How many s, p and d electrons does U⁸³⁺ have?

U⁸³⁺ (fluorine-like uranium) has 9 electrons and a fixed nucleus, with H = Σᵢ(−½∇ᵢ² − 92/rᵢ) + W (continuum, nonrelativistic, atomic units), where W sums 1/rᵢⱼ over 36 pairs. Let n count the electrons with orbital angular momentum l. Bound ⟨n⟩ in an exact ground state, of energy E.

Bounds are rounded outwards (lower ones down, upper ones up). The gap and percentages come from the printed numbers.

The Hartree–Fock determinant 1s² 2s² 2p⁵ ²P° gives E ≤ −15224. So for any number t, a lower bound L on H + tn gives, in the ground state, t⟨n⟩ ≥ L − E ≥ L + 15224. Smearing the 9 electrons to Gaussians of width s lowers their repulsion, and their difference from a screening charge (charges q shaped like exp(−r²/a²)) has a positive Coulomb energy. Dropping that square gives Onsager's inequality W ≥ Σᵢu(rᵢ) − D, with u(r) = maxₛ[Σq erf(r/√(a² + s²))/r − 1/(√(2π)s)] and D = ΣΣqq′/√(π(a² + a′²)). That leaves independent electrons, whose lowest levels we add up. At t = 0, (q, a) = (1.56, 0.016), (3.35, 0.04), (4.08, 0.072) gives D ≤ 686.35 (the unrounded sum of self-energies near 60.7, 112, 92.2 and cross terms near 137, 97.4, 187). At a few radii, with one term for each Gaussian and the smeared electron's self-energy last, adding the terms as rounded:

r | best s | u(r) | screened charge 92 − ru
0.01 | 0.012 | 81 + 89 + 63 − 33 = 200 | 90.0
0.02 | 0.015 | 63 + 82 + 61 − 27 = 179 | 88.4
0.05 | 0.026 | 30.6 + 57.7 + 52.6 − 15.3 = 125.6 | 85.7
0.1 | 0.049 | 15.5 + 32.7 + 36.5 − 8.1 = 76.6 | 84.3
0.2 | 0.11 | 7.7 + 16.5 + 19.8 − 3.6 = 40.4 | 83.9

Lower bounds on the filled levels of −½∇² − 92/r + u are 1s² −4045.59, 2s² −946.73, 2p⁵ −933.88, so E ≥ −14654.04 − 686.35 ≥ −15341. That gap, 117 or 0.77% of the upper bound's size, gets divided by t, so t can't be small, while a large t distorts the atom.

The term tn shifts every level of one l by t, so t > 0 bounds the count from below and t < 0 from above. Each time the screening is refitted and the levels are refilled. An l that the determinant leaves empty is only lowered. The table has the best t of a round series, and, if that gives information, a smaller and a larger one.

l | t | L | count
s | 200 | −14728 | ≥ 2.48
s | 500 | −13828 | ≥ 2.79
s | 1000 | −12785 | ≥ 2.43
s | −200 | −16141 | ≤ 4.59
s | −500 | −17341 | ≤ 4.24
s | −1000 | −20995 | ≤ 5.78
p | 200 | −14341 | ≥ 4.41
p | 500 | −12841 | ≥ 4.76
p | 1000 | −12625 | ≥ 2.59
p | −200 | −16528 | ≤ 6.52
p | −500 | −18328 | ≤ 6.21
p | −1000 | −21785 | ≤ 6.57
d | −200 | −15341 | ≤ 0.59
d | −500 | −15341 | ≤ 0.24
d | −1000 | −18477 | ≤ 3.26

With the s levels lowered by 500, (q, a) = (1.56, 0.016), (3.35, 0.04), (4.07, 0.072) gives D ≤ 685.20 and, per electron, the lower bounds 1s² −4545.74, 2s² −1446.85, 2p⁵ −934.00, so H + tn ≥ −16655.18 − 685.20 ≥ −17341. The filling is that of t = 0. Hence the s count is ≤ (−17341 + 15224)/(−500) ≤ 4.24.

With the p levels raised by 500, (q, a) = (1.56, 0.016), (3.35, 0.04), (4.08, 0.072) gives D ≤ 686.35 and, per electron, the lower bounds 1s² −4045.59, 2s² −946.73, 2p⁵ −433.88, so H + tn ≥ −12154.04 − 686.35 ≥ −12841. The filling is that of t = 0. Hence the p count is ≥ (−12841 + 15224)/500 ≥ 4.76.

With the d levels lowered by 500, (q, a) = (1.56, 0.016), (3.35, 0.04), (4.08, 0.072) gives D ≤ 686.35 and, per electron, the lower bounds 1s² −4045.59, 2s² −946.73, 2p⁵ −933.88, so H + tn ≥ −14654.04 − 686.35 ≥ −15341. The filling is that of t = 0. Hence the d count is ≤ (−15341 + 15224)/(−500) ≤ 0.24.

Taking the best rows, and that each count lies between 0 and 9:

l | determinant | certified
s | 2 + 2 | 2.79 to 4.24
p | 5 | 4.76 to 6.21
d | 0 | 0.00 to 0.24

The lower bounds account for 7.55 of the 9 electrons, or 84%. The table shows a positive mean count for s and p, and leaves that open for d.